Size consistency of a 2-RDM bound: the out-of-plane π and unpaired electrons of the radical cation of nitroxyl, far from two O–F σ bonds of oxygen difluoride

A. HNO⁺, the radical cation of nitroxyl (SMILES N=O). It lies in the xy plane. Bond lengths in Å: N–O 1.12. We keep 3 electrons in 3 localized ROHF/cc-pVDZ orbitals of the doublet, and freeze the other 12. Filled in the mean field: 1 = πz(N–O). Half filled: 2 = π*(N–O). Empty: 3 = πz*(N–O).

B. Oxygen difluoride (F₂O, SMILES FOF, with its heavy atoms numbered from the left). Bond lengths in Å: F1–O, O–F3 1.37. We keep 4 electrons in 4 atom-centred combinations of RHF/cc-pVDZ orbitals, and freeze the other 22. They are 4 = sp(F1→O), 5 = sp(O→F1), 6 = sp(O→F3), 7 = sp(F3→O).

H = Σ h_pq E_pq + ½ Σ (pq|rs)(E_pq E_rs − δ_qr E_ps), where E_pq = a_p†a_q + b_p†b_q, and a and b annihilate up and down electrons. Our bounds are for this finite model, defined by these rounded integrals, with h_pq = h_qp, (pq|rs) = (qp|rs) = (rs|pq) and all others zero. All energies are in millihartree.
h11 = −2183, h22 = −1876, h33 = −1770, h44 = −2227, h55 = −2510, h66 = −2510, h77 = −2227, h13 = 60, h45 = −424, h46 = −34, h47 = −16, h56 = −161, h57 = −34, h67 = −424
(11|11) = 624, (11|22) = 529, (11|33) = 599, (22|22) = 577, (22|33) = 549, (33|33) = 628, (44|44) = 1057, (44|55) = 514, (44|66) = 412, (44|77) = 281, (55|55) = 951, (55|66) = 809, (55|77) = 412, (66|66) = 951, (66|77) = 514, (77|77) = 1057
(12|12) = 18, (13|13) = 189, (23|23) = 27, (45|45) = 14, (46|46) = 2, (47|47) = 1, (56|56) = 64, (57|57) = 2, (67|67) = 14
(11|13) = −57, (22|13) = −2, (33|13) = 14, (44|45) = 13, (44|46) = −6, (44|47) = −3, (44|56) = 17, (44|57) = 5, (44|67) = −2, (55|45) = 21, (55|46) = 4, (55|47) = −1, (55|56) = 22, (55|57) = 4, (55|67) = −1, (66|45) = −1, (66|46) = 4, (66|47) = −1, (66|56) = 22, (66|57) = 4, (66|67) = 21, (77|45) = −2, (77|46) = 5, (77|47) = −3, (77|56) = 17, (77|57) = −6, (77|67) = 13
(12|23) = 2, (45|56) = 6, (45|67) = 1, (46|56) = −2, (47|56) = 1, (56|57) = −2, (56|67) = 6

A and B are so far apart that they don't interact, but we treat them as one system, so N = 7. Does the error of a lower bound add over the two, and how cheaply can we bound the energy E of the lowest doublet to within 0.2, using no density matrix that covers a whole molecule? The variational 2-RDM (two-electron reduced density matrix) lower bound, or bootstrap, is a semidefinite program. Its unknowns are the one- and two-body moments (expectation values), and it minimizes ⟨H⟩ under conditions that the true state meets. The moments that it finds, the minimizer, need not be those of any state. They can be taken real, and averaged over spin rotations, the changes of orbitals' signs that leave H unchanged and a common phase of A's orbitals. For an open shell, averaging over rotations makes the program smaller but the bound weaker. We start with the sum rules ⟨N⟩ = 7, ⟨E_pq N⟩ = 7⟨E_pq⟩ and ⟨S²⟩ = ¾, and with ⟨O†O⟩ ≥ 0 for every O that removes two electrons (the P condition), adds two (Q) or moves one (G). At each step we try further conditions, going on to larger ones, up to a limit, if none gains much. We shortlist them by their results, and from that list keep the cheapest that meets the target, or else the cheapest that gains at least two thirds as much as the best.

For orbital 1, say, n1 = E11, m1 = 2 − n1, q1 = n1 − 1, S1 is its spin, and z1, s1 and d1 project on zero, single and double occupation. A configuration lists the number of electrons in each orbital. The upper bound comes from a trial state, here the lowest doublet eigenvector, at −12399.920. Its main configurations, with their weights rounded down, are 2101111 37.8%, 2102011 14.3%, 2101102 14.3%, 2101120 7.6%, 2100211 7.6%, 2102002 4.3%. Numbers are computed in floating point unless they are called proved. Proved bounds are rounded outwards. Unproved energies and gains can be off by 1 in their last digit, as we round them so that they add up. Working uses the printed numbers, an expectation value given without working uses the unrounded moments, and a 0 may be a small number rounded.

The best way to share the electrons is A with 3 electrons and spin ½, at −4618.37728, and B with 4 electrons and spin 0, at −7781.54224. On each alone, P, Q and G leave gaps of 0.091 and 1.329, which add up to 1.420. H has no terms that link A and B, so equally good minimizers can differ in the moments that do, and a difference or violation there may cost no energy.

Step 1. P, Q and G give −12402.998, which leaves a gap of 3.078. We show a few of the moments, rounded, in units of 10⁻⁴. We mostly pick ones that differ a lot from the trial state's, or that a test below depends on.
moment | meaning | trial state | minimizer
d3 | πz*(N–O) of A doubly occupied | 435 | 457
S1·S2 | spin correlation of πz(N–O) of A and π*(N–O) of A | −4 | 223
S1·S3 | spin correlation of πz(N–O) of A and πz*(N–O) of A | −8 | −5
S2·S3 | spin correlation of π*(N–O) of A and πz*(N–O) of A | 2 | 229
S2·S4 | spin correlation of π*(N–O) of A and sp(F1→O) of B | 0 | −139
E31² | a pair from πz(N–O) of A to πz*(N–O) of A | −4079 | −4169
E65² | a pair from sp(O→F1) of B to sp(O→F3) of B | −4 | −88
Against the trial state, the minimizer changes the terms of H that move no electrons by −3.07. Among the others, it saves most on moving a pair from πz(N–O) of A to πz*(N–O) of A (−1.71), then a pair from sp(O→F1) of B to sp(O→F3) of B (−0.54).

From the trial state to the minimizer, A's mean number of electrons goes 3.0000 → 3.0017, its variance 0.0000 → 0.0001 and its squared spin 0.7500 → 0.8426. A's energy changes by −2.571, and B's by −0.507.

To find the numbered tests, we scan thousands of simple inequalities at the minimizer, and pick a few that it breaks, favouring short ones with a large estimated gain.

(1) While πz*(N–O) of A holds one electron, the other orbitals have spin 0 or 1, to make ½ in all. Then S3·S = ½(S² + S3² − (S − S3)²) is ¾ or −¼. So S3·S ≤ ¾ s3.
⟨S3·S⟩ = ⟨¾ s3 + S1·S3 + S2·S3 + S3·S4 + S3·S5 + S3·S6 + S3·S7⟩ = ¾(30) + (−5) + 229 + (−5) + (−2) + (−2) + (−5) = 232.5
⟨¾ s3 − S3·S⟩ = ¾(30) − 232.5 = −210, which is impossible. The trial state gives 5.5.

(2) An odd number of electrons in π*(N–O) of A leaves a net spin. With Y = q2 and T = S2 − 2 S3, Y + 2Tz is odd, so its square is at least 1, and averaging over rotations gives 3Y² + 4T² ≥ 3.
⟨Y²⟩ = ⟨1 − s2⟩ = 10000 − 9989 = 11
⟨T²⟩ = ⟨¾ s2 + 3 s3 − 4 S2·S3⟩ = ¾(9989) + 3(30) − 4(229) ≈ 6666
⟨3Y² + 4T² − 3⟩ = 3(11) + 4(6666) − 30000 = −3303, which is impossible. The trial state gives 106.

Erdahl's T1 condition is ⟨O†O + OO†⟩ ≥ 0 for any sum O of products of three annihilators. The three-body terms cancel. T2 is like T1, but for products of a creator followed by two annihilators. T2′ extends T2 by letting each of its two squares add its own single annihilators, on any of the same orbitals, to O. Braces limit O to some orbitals. Three sets in braces give the orbitals for each of O's three factors. Doublet or quartet limits O to that spin.
A condition's cost is its number of Lagrange multipliers: one for an equation or inequality, and r(r + 1)/2 for each spin block with r rows, which makes 3724 for P, Q and G. Its least eigenvalue is that of its matrix at the current minimizer, in the moments' units, with a row for each distinct product of operators. Its gain is the rise in the bound when we add it and solve again.
We usually include T1 or T2 on one whole molecule, drawn at random. To search for good orbitals for another condition, we estimate the gains of many choices, solve with up to three of the most promising, and list the best. Other candidates may just take the orbitals of a numbered test. In all we solve with 14 conditions, and list 9.
condition | cost | least eigenvalue | gain
(1) alone | 1 | – | 0.967
T2 on {3}†{2}{3} | 4 | −290 | 0.983
(1) for every choice of orbitals | 7 | – | 1.446
T2′ on {3}†{2}{3} | 22 | −304 | 0.984
T1 on {1,2,3} | 37 | −299 | 1.599
(2) for every choice of orbitals | 42 | – | 1.429
quartet T2 on {2,4,7}†{4,6,7}{5,6,7} | 171 | −102 | 1.958
T2 on {1,2,3} | 423 | −317 | 1.581
T2 on {4,5,6,7} | 2380 | −37 | 1.704
We keep (1) for every choice of orbitals, and the gap falls to 1.632.

Step 2.
moment | meaning | trial state | minimizer
q2n3 | excess electrons in π*(N–O) of A times electrons in πz*(N–O) of A | 0 | −42
S2·S3 | spin correlation of π*(N–O) of A and πz*(N–O) of A | 2 | 12
S4·S7 | spin correlation of sp(F1→O) of B and sp(F3→O) of B | 66 | 140
S5·S6 | spin correlation of sp(O→F1) of B and sp(O→F3) of B | 88 | 163
E65² | a pair from sp(O→F1) of B to sp(O→F3) of B | −4 | −95

A's mean number of electrons goes 3.0000 → 3.0009, its variance 0.0000 → 0.0002 and its squared spin 0.7500 → 0.7541. A's energy changes by −0.567, and B's by −1.065.

(3) An odd number of electrons in molecule A leaves a net spin. With Y = m1 − q2 − n3 and T = S1 − S2 + S3, Y + 2Tz is odd, so 3Y² + 4T² ≥ 3.
⟨Y²⟩ = ⟨1 + m1 + n3 + 2 z1 − s2 + 2 d3 − 2 m1q2 − 2 m1n3 + 2 q2n3⟩ = 10000 + 891 + 893 + 2(438) − 9993 + 2(438) − 2(−38) − 2(1766) + 2(−42) = 3
⟨T²⟩ = ⟨¾ s1 + ¾ s2 + ¾ s3 − 2 S1·S2 + 2 S1·S3 − 2 S2·S3⟩ = ¾(16) + ¾(9993) + ¾(16) − 2(9) + 2(−10) − 2(12) ≈ 7457
⟨3Y² + 4T² − 3⟩ = 3(3) + 4(7457) − 30000 = −163, which is impossible. The trial state gives 17.8.

(4) W = S1·S3 − 3 S2·S3 vanishes unless πz*(N–O) of A has an unpaired electron. If only orbital 1 has one too, W ≥ −¾, and if only 2 has, W ≥ −¾. If both have, W is −½ in the quartet and ½ ± ½√13 in the doublets. So, rounding down, W ≥ −(11/8) s3.
⟨(11/8) s3 + S1·S3 − 3 S2·S3⟩ = (11/8)(16) + (−10) − 3(12) = −24, which is impossible. The trial state gives 1.3.

We solve with 18 conditions, and list 10.
condition | cost | least eigenvalue | gain
(3) alone | 1 | – | 0.068
(4) alone | 1 | – | 0.028
quartet T2 on {4,7}†{4,6,7}{5,6,7} | 78 | −15 | 0.634
(3) for every choice of orbitals | 105 | – | 0.069
T2 on {4,5,6,7}†{5}{4,6} | 172 | −8.7 | 0.272
T2′ on {6}†{4,6}{5,6,7} | 205 | −7.7 | 0.264
(4) for every choice of orbitals | 210 | – | 0.052
T1 on {4,5,6,7} | 220 | −20 | 1.402
T2 on {4,5,6} | 423 | −14 | 0.441
T2 on {4,5,6,7} | 2380 | −37 | 1.487
We keep T2 on {4,5,6,7}, and the gap falls to 0.145.

We can ask that a few orbitals have a positive reduced density matrix, with only the electron numbers and spins that the other orbitals can complete. Its higher moments are new unknowns, shared with any other condition on those orbitals.
In place of our additions, the density matrices of {1,2,3} and {4,5,6,7} would treat each molecule exactly, cost 1048 and leave 0.000. Since H conserves A's number of electrons, we could also fix it with further sum rules, and take the least of the bounds for all possible numbers. For those nearest the trial state's, P, Q and G alone then give −11361.452 for 2, −12402.800 for 3 and −11677.771 for 4.

Our two additions cost 2387, and meet the target. Leaving out each addition in turn would lose 1.229 and 1.487. For comparison, P, Q and G would leave 0.102 with all of T1 at a cost of 6958, or 0.002 with all of T2′ at a cost of 74781.

For the member of the multiplet with Sz = S, which S₊ annihilates, instead of the average over rotations, P, Q and G alone would cost 10675 and leave an energy gap of 1.462.

For the conditions that we kept, the Lagrange multipliers write H as a constant plus terms with nonnegative expectation values (a sum-of-squares certificate, too long to print). Rounding them and the trial state, checking in exact arithmetic and rounding the result outwards proves −12400.065 ≤ E ≤ −12399.919.
Evaluating the certificate in the trial state shows where the remaining gap is, rounded so as to add up: 0.001 in P, 0.012 in Q, 0.058 in G, 0.070 in (1) for every choice of orbitals and 0.004 in T2 on {4,5,6,7}.